Conditions for an energy difference from 2-RDM bounds: two B–C π bonds and one C–H σ bond of the anion C=B[CH2-]

The anion C₂H₄B⁻ (SMILES C=B[CH2-], with its heavy atoms numbered from the left). Bond lengths in Å: C1–B, B–C3 1.42; C3–H6 1.10. We keep 6 electrons in 8 localized RHF/def2-SVP orbitals, and freeze the other 16. Filled in the mean field: 1 = σ(C3–H6), 2 = π(C1–B), 3 = π(B–C3). Empty: 4 = π*(C1–B), 5 = π*(B–C3), 6 = σ*(C3–H6), 7 = outer π(B–C3), 8 = outer σ(C3–H6). Outer orbitals lie beyond the valence shells.

H = Σ h_pq E_pq + ½ Σ (pq|rs)(E_pq E_rs − δ_qr E_ps), where E_pq = a_p†a_q + b_p†b_q, and a and b annihilate up and down electrons. Our bounds are for this finite model, defined by these rounded integrals, with h_pq = h_qp, (pq|rs) = (qp|rs) = (rs|pq) and all others zero. Repulsion integrals under 15 were replaced by their mean field. All energies are in millihartree.
h11 = −2209, h22 = −1334, h33 = −1732, h44 = −1214, h55 = −1386, h66 = −1380, h77 = −989, h88 = −930, h12 = 3, h14 = 51, h16 = −182, h18 = 234, h24 = 125, h26 = 36, h35 = 149, h37 = 268, h46 = −71, h48 = −96, h57 = −56, h68 = 109
(11|11) = 671, (11|22) = 179, (11|33) = 389, (11|44) = 238, (11|55) = 332, (11|66) = 627, (11|77) = 397, (11|88) = 506, (22|22) = 431, (22|33) = 230, (22|44) = 397, (22|55) = 301, (22|66) = 182, (22|77) = 204, (22|88) = 191, (33|33) = 431, (33|44) = 301, (33|55) = 397, (33|66) = 400, (33|77) = 404, (33|88) = 350, (44|44) = 450, (44|55) = 378, (44|66) = 243, (44|77) = 268, (44|88) = 243, (55|55) = 450, (55|66) = 344, (55|77) = 364, (55|88) = 307, (66|66) = 639, (66|77) = 412, (66|88) = 474, (77|77) = 407, (77|88) = 350, (88|88) = 421
(13|13) = 24, (15|15) = 15, (16|16) = 151, (18|18) = 95, (24|24) = 97, (35|35) = 97, (36|36) = 17, (37|37) = 71, (38|38) = 26, (57|57) = 57, (67|67) = 18, (68|68) = 34, (78|78) = 21
(11|12) = 16, (11|14) = −51, (11|18) = −157, (11|24) = −41, (11|26) = −18, (11|35) = −105, (11|37) = −63, (11|46) = −16, (11|48) = 44, (11|57) = 61, (22|16) = 19, (22|24) = 60, (22|35) = 52, (22|37) = −30, (22|48) = −33, (22|57) = −25, (33|16) = 80, (33|18) = −31, (33|24) = −52, (33|35) = −60, (33|37) = −82, (33|48) = 16, (33|57) = 45, (44|14) = 17, (44|16) = 36, (44|35) = 55, (44|37) = −54, (44|48) = −25, (44|57) = −30, (55|16) = 70, (55|18) = −25, (55|24) = −55, (55|37) = −90, (66|14) = −46, (66|18) = −131, (66|24) = −42, (66|26) = −19, (66|35) = −110, (66|37) = −83, (66|46) = −18, (66|48) = 39, (66|57) = 74, (77|14) = −16, (77|16) = 73, (77|18) = −36, (77|24) = −45, (77|35) = −76, (77|37) = −77, (77|46) = −16, (77|48) = 18, (77|57) = 56, (88|14) = −30, (88|18) = −95, (88|24) = −36, (88|35) = −68, (88|37) = −38, (88|48) = 29, (88|57) = 34
(13|15) = −18, (13|36) = 16, (13|38) = 15, (13|67) = −17, (14|18) = 22, (14|35) = 19, (16|35) = −36, (16|37) = −52, (16|46) = −19, (16|57) = 39, (16|68) = −34, (18|35) = 24, (18|37) = 20, (18|48) = −15, (18|57) = −19, (35|37) = 26, (35|48) = −18, (35|57) = −62, (37|57) = −34, (38|78) = 16

Let Δ be the energy of the lowest triplet with 6 electrons less that of the lowest singlet with 6, which is a spin gap within these orbitals. The difference of two lower bounds only estimates Δ. A rigorous window takes each lower bound against the other state's upper bound, so its width is the sum of the two gaps. Which conditions narrow it? The variational 2-RDM (two-electron reduced density matrix) lower bound, or bootstrap, is a semidefinite program. Its unknowns are the one- and two-body moments (expectation values), and it minimizes ⟨H⟩ under conditions that the true state meets. The moments that it finds, the minimizer, need not be those of any state. They can be taken real, and averaged over spin rotations and the changes of orbitals' signs that leave H unchanged. For an open shell, averaging over rotations makes the program smaller but the bound weaker. We start with the sum rules ⟨N⟩ = 6, ⟨E_pq N⟩ = 6⟨E_pq⟩ and ⟨S²⟩ = 0 for the singlet, or ⟨N⟩ = 6, ⟨E_pq N⟩ = 6⟨E_pq⟩ and ⟨S²⟩ = 2 for the triplet, and with ⟨O†O⟩ ≥ 0 for every O that removes two electrons (the P condition), adds two (Q) or moves one (G). At each step we try further conditions, going on to larger ones, up to a limit, if none gains much. We shortlist them by their results, and from that list keep for both states the cheapest that narrows the window at least half as much as the best. Where a cost differs between the states we give the larger.

For orbital 1, say, n1 = E11, m1 = 2 − n1, q1 = n1 − 1, S1 is its spin, and z1, s1 and d1 project on zero, single and double occupation. Numbers are computed in floating point unless they are called proved. Proved bounds are rounded outwards. Unproved energies and gains can be off by 1 in their last digit, as we round them so that they add up. Working uses the printed numbers, an expectation value given without working uses the unrounded moments, and a 0 may be a small number rounded.

The upper bounds come from trial states. Their main configurations are given as the number of electrons in each orbital, with their weights rounded down.
With 6 electrons, the lowest singlet eigenvector is at −5929.023, with 22200000 95.3%, 20220000 1.5%, 22002000 1.2%, 02200200 0.66%, 12100110 0.25%, 02200002 0.16%.
With 6 electrons, the lowest triplet eigenvector is at −5691.513, with 21210000 92.4%, 21200100 4.1%, 21012000 1.0%, 01210200 0.63%, 11110110 0.24%, 21101100 0.19%.
They put Δ at 237.510.

Step 1. P, Q and G leave gaps of 4.851 and 90.086. So the difference of the two lower bounds has an error of −85.235, and the window on Δ has width 94.937.

We look at the singlet. We show a few of the moments, rounded, in units of 10⁻⁴. We mostly pick ones that differ a lot from the trial state's, or that a test below depends on.
moment | meaning | trial state | minimizer
m1m2 | holes in σ(C3–H6) times holes in π(C1–B) | 8 | 245
m2m3 | holes in π(C1–B) times holes in π(B–C3) | 12 | 438
m2n4 | holes in π(C1–B) times electrons in π*(C1–B) | 658 | 696
m2n5 | holes in π(C1–B) times electrons in π*(B–C3) | 9 | 301
m3n4 | holes in π(B–C3) times electrons in π*(C1–B) | 18 | 364
E61² | a pair from σ(C3–H6) to σ*(C3–H6) | −1652 | −1728
E41E53 | electrons from σ(C3–H6) to π*(C1–B) and from π(B–C3) to π*(B–C3) | −492 | −1328
Against the trial state, the minimizer changes the terms of H that move no electrons by +7.36. Among the others, it saves most on moving two electrons from σ(C3–H6) and π(B–C3) to π*(C1–B) and π*(B–C3) (−3.18), then a pair from σ(C3–H6) to σ*(C3–H6) (−1.15), then a pair from π(B–C3) to outer π(B–C3) (−1.07).
With K = n4 + n5 + n6 + n7 + n8 electrons excited, ⟨K(K − 1)⟩/⟨K⟩ would be 1 for double excitations alone. It is 1.05 in the trial state and 2.40 in the minimizer, whose excitations come in larger bunches.

To find the numbered tests, we scan thousands of simple inequalities at the minimizer, and pick a few that it breaks, favouring short ones with a large estimated gain.

(1) An odd number of electrons in π(C1–B), π*(C1–B) and π*(B–C3) leaves a net spin. With Y = m2 − n4 − n5 + 1 and T = S2 + S4 + S5, Y + 2Tz is odd, so its square is at least 1, and averaging over rotations gives 3Y² + 4T² ≥ 3.
⟨Y²⟩ = ⟨1 + 3 m2 − n4 − n5 + 2 z2 + 2 d4 + 2 d5 − 2 m2n4 − 2 m2n5 + 2 n4n5⟩ = 10000 + 3(368) − 358 − 354 + 2(176) + 2(171) + 2(143) − 2(696) − 2(301) + 2(223) = 9824
⟨T²⟩ = ⟨¾ s2 + ¾ s4 + ¾ s5 + 2 S2·S4 + 2 S2·S5 + 2 S4·S5⟩ = ¾(17) + ¾(15) + ¾(68) + 2(−4) + 2(−3) + 2(1) = 63
⟨3Y² + 4T² − 3⟩ = 3(9824) + 4(63) − 30000 = −276, which is impossible. The trial state gives 77. Mixing in 276/353 ≈ 78% of the trial state would repair it, so alone it can close at most that much of the gap.

We look at the triplet. The unit is now 10⁻³.
moment | meaning | trial state | minimizer
q2 | excess electrons in π(C1–B) | 1 | 660
s2 | π(C1–B) singly occupied | 998 | 299
z1 | σ(C3–H6) empty | 8 | 21
S1·S2 | spin correlation of σ(C3–H6) and π(C1–B) | 0 | 12
E42² | a pair from π(C1–B) to π*(C1–B) | 0 | −232
Against the trial state, the minimizer changes the terms of H that move no electrons by −67.11. Among the others, it saves most on moving a pair from π(C1–B) to π*(C1–B) (−22.51), then a pair from σ(C3–H6) to σ*(C3–H6) (−12.91).

(2) An odd number of electrons in π(C1–B) leaves a net spin. With Y = q2 and T = 2 S1 − S2 + 2 S8, Y + 2Tz is odd, so 3Y² + 4T² ≥ 3.
⟨Y²⟩ = ⟨1 − s2⟩ = 1000 − 299 = 701
⟨T²⟩ = ⟨3 s1 + ¾ s2 + 3 s8 − 4 S1·S2 + 8 S1·S8 − 4 S2·S8⟩ = 3(8) + ¾(299) + 3(2) − 4(12) + 8(−1) − 4(3) ≈ 186
⟨3Y² + 4T² − 3⟩ = 3(701) + 4(186) − 3000 = −153, which is impossible. The trial state gives 95. So alone it can close at most 153/248 ≈ 62% of the gap.

(3) The spin of π(C1–B) can couple to σ(C3–H6) only while that holds one electron, and S1·S2 is −¾ in a singlet and ¼ in a triplet. So S1·S2 ≤ ¼ s1.
⟨¼ s1 − S1·S2⟩ = ¼(8) − 12 = −10, which is impossible. The trial state gives 2.

Erdahl's T1 condition is ⟨O†O + OO†⟩ ≥ 0 for any sum O of products of three annihilators. The three-body terms cancel. T2 is like T1, but for products of a creator followed by two annihilators. Braces limit O to some orbitals. Three sets in braces give the orbitals for each of O's three factors. We can ask that a few orbitals have a positive reduced density matrix, with only the electron numbers and spins that the other orbitals can complete. Its higher moments are new unknowns, shared with any other condition on those orbitals.
A condition's cost is its number of Lagrange multipliers: one for an equation or inequality, and r(r + 1)/2 for each spin block with r rows, which makes 6304 for P, Q and G. Its gain is the rise in the bound when we add it and solve again.
To search for good orbitals for a type of condition, we estimate the gains of many choices for one state, solve with up to three of the most promising, and list the best for that state. Other candidates may just take the orbitals of a numbered test. In all we solve with 15 conditions, and list 10.
condition | cost | singlet's gain | triplet's gain | error | width
(1) alone | 1 | 0.091 | 0.000 | −85.326 | 94.846
(2) alone | 1 | 0.000 | 0.678 | −84.557 | 94.259
density matrix of {1,2} | 15 | 0.000 | 1.397 | −83.838 | 93.540
T2 on {1,2} | 39 | 0.000 | 1.231 | −84.004 | 93.706
density matrix of {2,4,5} | 105 | 0.435 | 1.204 | −84.466 | 93.298
density matrix of {1,2,3} | 105 | 0.000 | 72.952 | −12.283 | 21.985
(2) for every choice of orbitals | 168 | 0.000 | 0.683 | −84.552 | 94.254
T1 on {1,2,4,5,6} | 875 | 0.163 | 4.168 | −81.230 | 90.606
T2 on {1,2,3,5}†{1,4}{2,4,6} | 1200 | 0.368 | 5.142 | −80.461 | 89.427
T1 on {2,4}{1,2,4}{1,3,5,6,7,8} | 1217 | 0.758 | 4.804 | −81.189 | 89.375
We keep the density matrix of {1,2,3}, and the gaps become 4.851 and 17.134.

Step 2. The triplet has the larger gap.
moment | meaning | trial state | minimizer
d8 | outer σ(C3–H6) doubly occupied | 2 | 5
q2 | excess electrons in π(C1–B) | 1 | 117
s2 | π(C1–B) singly occupied | 998 | 863
m1n6 | holes in σ(C3–H6) times electrons in σ*(C3–H6) | 33 | 61
E61² | a pair from σ(C3–H6) to σ*(C3–H6) | −156 | −201

The negative eigenvalues of the whole T1 matrix, over spin orbitals, add up to −157 in those units, with most weight on products of the orbitals 146 (17%), 136 (8%), 156 (8%) and 168 (5%). Those of T2 add up to −740, led by 2†16 (3%), 3†16 (3%), 1†16 (3%) and 1†14 (3%).

(4) W = S1·S8 − 3 S2·S8 vanishes unless outer σ(C3–H6) has an unpaired electron. If only orbital 1 has one too, W ≥ −¾, and if only 2 has, W ≥ −¾. If both have, W is −½ in the quartet and ½ ± ½√13 in the doublets. So, rounding down, W ≥ −(11/8) s8.
⟨(11/8) s8 + S1·S8 − 3 S2·S8⟩ = (11/8)(1) + (−1) − 3(2) ≈ −5.6, which is impossible. The trial state gives 1.6. So alone it can close at most 5.6/7.2 ≈ 78% of the gap.

T2′ extends T2 by letting each of its two squares add its own single annihilators, on any of the same orbitals, to O.
(5) This tests the amplitude for moving an electron from σ(C3–H6) to π(C1–B) with the T2′ operators u = E26a1, v = q2a1 and w = a2E26, writing (u,v) for ⟨u†v + vu†⟩.
(u,u) = ⟨½ m1 + ½ n6 + ½ m1q2 − ½ m1n6 − ½ q2n6 − 2 S2·S6⟩ = ½(40) + ½(88) + ½(−1) − ½(61) − ½(13) − 2(16) = −5.5, which is already impossible
(v,v) = ⟨1 − s2⟩ = 1000 − 863 = 137
(w,w) = ⟨½ − ½ q2 + ½ s2 − 2 S2·S6⟩ = 500 − ½(117) + ½(863) − 2(16) = 841
(u,v) = ⟨E62 − E62m2 − ½ E62m1⟩ = −25 − (−41) − ½(−2) = 17
(u,w) = ⟨−½ E21 − ½ E21n2 + ½ E21n6⟩ = −½(−44) − ½(−44) + ½(−5) = 41.5
(v,w) = 0
For O = 14u − 2v − w, (O,O) = 196(−5.5) + 4(137) + 841 − 56(17) − 28(41.5) + 4(0) = −1803, which is impossible. The trial state gives 1314. So alone it can close at most 1803/3117 ≈ 58% of the gap.

Doublet or quartet limits O to that spin.
We solve with 16 conditions, and list 10.
condition | cost | singlet's gain | triplet's gain | error | width
(4) alone | 1 | 0.000 | 0.148 | −12.135 | 21.837
(5) alone | 1 | 0.000 | 0.336 | −11.947 | 21.649
(4) for every choice of orbitals | 336 | 0.001 | 0.250 | −12.034 | 21.734
T2 on {1,2,6} | 423 | 0.018 | 0.514 | −11.787 | 21.453
T1 on {1,2,4,6,8} | 875 | 0.456 | 1.891 | −10.848 | 19.638
density matrix of {1,2,6,8} | 902 | 0.338 | 2.908 | −9.713 | 18.739
T2 on {1,2,3,4,5,7}†{1,4}{1,6} | 1074 | 0.371 | 1.474 | −11.180 | 20.140
density matrices of {1,2,5,6} and {1,2,6,8} | 1804 | 0.517 | 3.785 | −9.015 | 17.683
quartet T2 on {1,3,4,5,6,7,8}†{1,4,6,8}{2,4,6,8} | 2485 | 1.131 | 1.149 | −12.265 | 19.705
T1 on {1,2,3,4,6,8} | 2695 | 0.743 | 2.259 | −10.767 | 18.983
We keep T1 on {1,2,4,6,8}, and the gaps become 4.395 and 15.243.

Step 3. The triplet has the larger gap.
moment | meaning | trial state | minimizer
q2 | excess electrons in π(C1–B) | 1 | 102
s2 | π(C1–B) singly occupied | 998 | 880
q4n6 | excess electrons in π*(C1–B) times electrons in σ*(C3–H6) | −46 | −69
S1·S5 | spin correlation of σ(C3–H6) and π*(B–C3) | 0 | 6
E61² | a pair from σ(C3–H6) to σ*(C3–H6) | −156 | −194

(6) The spin of π*(B–C3) can couple to σ(C3–H6) only while that holds one electron. So S1·S5 ≤ ¼ s1.
⟨¼ s1 − S1·S5⟩ = ¼(10) − 6 = −3.5, which is impossible. The trial state gives 2.2. So alone it can close at most 3.5/5.7 ≈ 61% of the gap.

(7) An odd number of electrons in σ(C3–H6), π*(C1–B), σ*(C3–H6) and outer σ(C3–H6) leaves a net spin. With Y = m1 − q4 − n6 − n8 and T = S1 + S4 + S6 + S8, Y + 2Tz is odd, so 3Y² + 4T² ≥ 3.
⟨Y²⟩ = ⟨1 + m1 + n6 + n8 + 2 z1 − s4 + 2 d6 + 2 d8 − 2 m1q4 − 2 m1n6 − 2 m1n8 + 2 q4n6 + 2 q4n8 + 2 n6n8⟩ = 1000 + 41 + 82 + 10 + 2(15) − 834 + 2(13) + 2(4) − 2(−15) − 2(54) − 2(18) + 2(−69) + 2(−6) + 2(3) = 105
⟨T²⟩ = ⟨¾ s1 + ¾ s4 + ¾ s6 + ¾ s8 + 2 S1·S4 + 2 S1·S6 + 2 S1·S8 + 2 S4·S6 + 2 S4·S8 + 2 S6·S8⟩ = ¾(10) + ¾(834) + ¾(56) + ¾(2) + 2(−1) + 2(−4) + 2(−1) + 2(−2) + 2(0) + 2(0) = 660.5
⟨3Y² + 4T² − 3⟩ = 3(105) + 4(660.5) − 3000 = −43, which is impossible. The trial state gives 24.3. So alone it can close at most 43/67.3 ≈ 64% of the gap.

We solve with 15 conditions, and list 10.
condition | cost | singlet's gain | triplet's gain | error | width
(7) alone | 1 | 0.000 | 0.148 | −10.700 | 19.490
(6) alone | 1 | 0.000 | 0.127 | −10.721 | 19.511
T2 on {1,2,6} | 423 | 0.000 | 0.164 | −10.684 | 19.474
density matrix of {1,4,6,8} | 902 | 0.529 | 1.281 | −10.096 | 17.828
density matrix of {1,2,4,6} | 902 | 0.834 | 2.581 | −9.101 | 16.223
quartet T2 on {1,2,4,6,8} | 1275 | 0.441 | 0.442 | −10.847 | 18.755
density matrices of {1,2,4,6} and {2,4,6,8} | 1804 | 1.156 | 2.985 | −9.019 | 15.497
T2 on {1,2,4,6}†{1,6}{1,3,4,5,6} | 2486 | 0.139 | 0.698 | −10.289 | 18.801
T1 on {1,3,4,5,6,7,8} | 6958 | 1.546 | 1.853 | −10.541 | 16.239
T2 on {1,2,5,6,8}†{1,6,8}{1,3,4,5} | 8210 | 0.756 | 0.907 | −10.697 | 17.975
We keep the density matrix of {1,2,4,6}, and the gaps become 3.561 and 12.662.

In one more step we find no promising test that differs much from the earlier ones. We solve with 8 conditions, but the one that we would keep narrows the window by only 12%. We stop without it.

For comparison, P, Q and G would leave 2.202 and 78.847 with all of T1 at a cost of 15792, or 0.103 and 72.662 with all of T2′ at a cost of 164856.

For the member of the multiplet with Sz = S, which S₊ annihilates, instead of the average over rotations, P, Q and G alone would cost 18200 and leave an energy gap of 5.671 for the triplet.

For the conditions that we kept, the Lagrange multipliers write H as a constant plus terms with nonnegative expectation values (a sum-of-squares certificate, too long to print). Rounding them and the trial states, checking in exact arithmetic and rounding the result outwards proves −5932.585 ≤ E(singlet) ≤ −5929.023 and −5704.175 ≤ E(triplet) ≤ −5691.512.
So 224.848 ≤ Δ ≤ 241.073.